Frustrating spins 5/2 on a 6-site fragment of the body-centred cubic lattice

All 6 sites have spin s = 5/2. H = Σ J Sᵢ·Sⱼ over 8 bonds:
J = 1 on 1–3, 1–4, 2–5, 5–6
J = −1 on 2–4, 3–6
J = x on 1–5, 4–6
As x rises from 0, bound the first point x* at which the ground state's total spin changes.

Bounds are rounded outwards (lower ones down, upper ones up), and the intercepts and slopes of the states' lines are rounded up. Percentages come from the printed bounds.

Write H = A + xB. For x ≤ 0, Lieb–Mattis applies to the sublattices {1,5} and {2,3,4,6}, of spins 2×5/2 = 5 and 4×5/2 = 10, so S = 5. Let E be the lowest energy with S = 5, and F that of the other 15 sectors. Certified diagonalization (0.5 s) gives, at x = 0:
S | multiplets | energy ≥ | slope ⟨B⟩ ≤
1 | 315 | −30.921 | 3.285
2 | 475 | −33.483 | 5.045
3 | 575 | −36.050 | 7.026
4 | 609 | −38.622 | 9.230
5 | 581 | −41.199 | 11.655
6 | 505 | −38.036 | 11.799
7 | 405 | −34.384 | 11.845
8 | 300 | −30.234 | 11.912
The 8 sectors left out have energy ≥ −28.364.

Split B into solvable pieces:
  S₁·S₅ ≥ −(5/2)×(5/2 + 1) = −8.75
  S₄·S₆ ≥ −(5/2)×(5/2 + 1) = −8.75
So B ≥ −8.75 − 8.75 = −17.5. By Weyl, F ≥ −38.622 − 17.5x while E's state at x = 0 gives E ≤ −41.198 + 11.655x, so x* ≥ 2.576/29.155 ≥ 0.0883.

E and F are concave, so they lie above their chords and below their states' lines ⟨A⟩ + x⟨B⟩. The spin holds while one of E's lines is under F's chords, and has changed once one of F's lines is under E's chords. A coarse scan first finds the spin changed at x = 1, so start there.
x = 1: E ≥ −36.314 with line −27.873 − 8.44x, and F ≥ −36.727 (S = 0) with line −21.853 − 14.872x.
  −41.198 + 11.655x minus F's chord is −2.576 at 0 and 7.184 at 1, so x* ≥ 1×2.576/9.76 ≥ 0.26.
  −21.853 − 14.872x minus E's chord is 19.346 at 0 and −0.411 at 1, so x* ≤ 1×19.346/19.757 ≤ 0.98.
x = 0.5: E ≥ −35.811 with line −40.109 + 8.6x, and F ≥ −34.922 (S = 4) with line −37.148 + 4.455x.
  [0, 0.5] is safe: at worst, at 0.5, −35.809 < −34.922.
  −40.109 + 8.6x minus F's chord is −0.887 at 0.5 and 5.218 at 1, so x* ≥ 0.5 + 0.5×0.887/6.105 ≥ 0.57.
x = 0.8: E ≥ −35.021 with line −31.862 − 3.947x, and F ≥ −34.895 (S = 4) with line −31.048 − 4.807x.
  −40.109 + 8.6x minus F's chord is −0.887 at 0.5 and 1.666 at 0.8, so x* ≥ 0.5 + 0.3×0.887/2.553 ≥ 0.60.
  −21.853 − 14.872x minus E's chord is 1.2704 at 0.8 and −0.411 at 1, so x* ≤ 0.8 + 0.2×1.2704/1.6814 ≤ 0.96.
x = 0.7: E ≥ −34.817 with line −34.932 + 0.166x, and F ≥ −34.573 (S = 4) with line −33.506 − 1.522x.
  [0.5, 0.7] is safe: at worst, where two of E's lines meet at 5.177/8.434, −34.830 < −34.724.
  [0.7, 0.8] is safe: at worst, where two of E's lines meet at 3.07/4.113, −34.808 < −34.723.
  −31.862 − 3.947x minus F's chord is −0.1246 at 0.8 and 0.918 at 1, so x* ≥ 0.8 + 0.2×0.1246/1.0426 ≥ 0.82.
x = 0.9: E ≥ −35.557 with line −29.6171 − 6.5997x, and F ≥ −35.5074 (S = 4) with line −28.914 − 7.3258x.
  [0.8, 0.9] is safe: at worst, where two of E's lines meet at 2.2449/2.6527, −35.202 < −35.179.
  −29.6171 − 6.5997x minus F's chord is −0.04943 at 0.9 and 0.5102 at 1, so x* ≥ 0.9 + 0.1×0.04943/0.55963 ≥ 0.908.
  −21.853 − 14.872x minus E's chord is 0.3192 at 0.9 and −0.411 at 1, so x* ≤ 0.9 + 0.1×0.3192/0.7302 ≤ 0.944.
x = 0.93: E ≥ −35.7644 with line −29.0517 − 7.2178x, and F ≥ −35.7366 (S = 4) with line −28.3492 − 7.9432x.
  [0.9, 0.93] is safe: at worst, at 0.93, −35.764 < −35.737.
  −29.0517 − 7.2178x minus F's chord is −0.027654 at 0.93 and 0.4575 at 1, so x* ≥ 0.93 + 0.07×0.027654/0.485154 ≥ 0.9339.
  −21.853 − 14.872x minus E's chord is 0.08044 at 0.93 and −0.411 at 1, so x* ≤ 0.93 + 0.07×0.08044/0.49144 ≤ 0.9415.
x = 0.945: E ≥ −35.8748 with line −28.7836 − 7.5038x, and F ≥ −35.9115 (S = 0) with line −21.9624 − 14.7607x.
  −29.0517 − 7.2178x minus F's chord is −0.027654 at 0.93 and 0.038979 at 0.945, so x* ≥ 0.93 + 0.015×0.027654/0.066633 ≥ 0.9362.
  −21.9624 − 14.7607x minus E's chord is 0.074549 at 0.93 and −0.0364615 at 0.945, so x* ≤ 0.93 + 0.015×0.074549/0.1110105 ≤ 0.9401.

So 0.9362 ≤ x* ≤ 0.9401. The width is 0.42% of the lower end, and Weyl's bound reached 9.4% of that end. To first order in x, S = 4 would cross at (−38.622 + 41.199)/(11.655 − 9.23) ≈ 1.06. Classical spins start to cant near 0.500. Further diagonalization finds a ground state with S = 0 at x = 0.942, 1, 1.5, 2, 3, 5 and 10.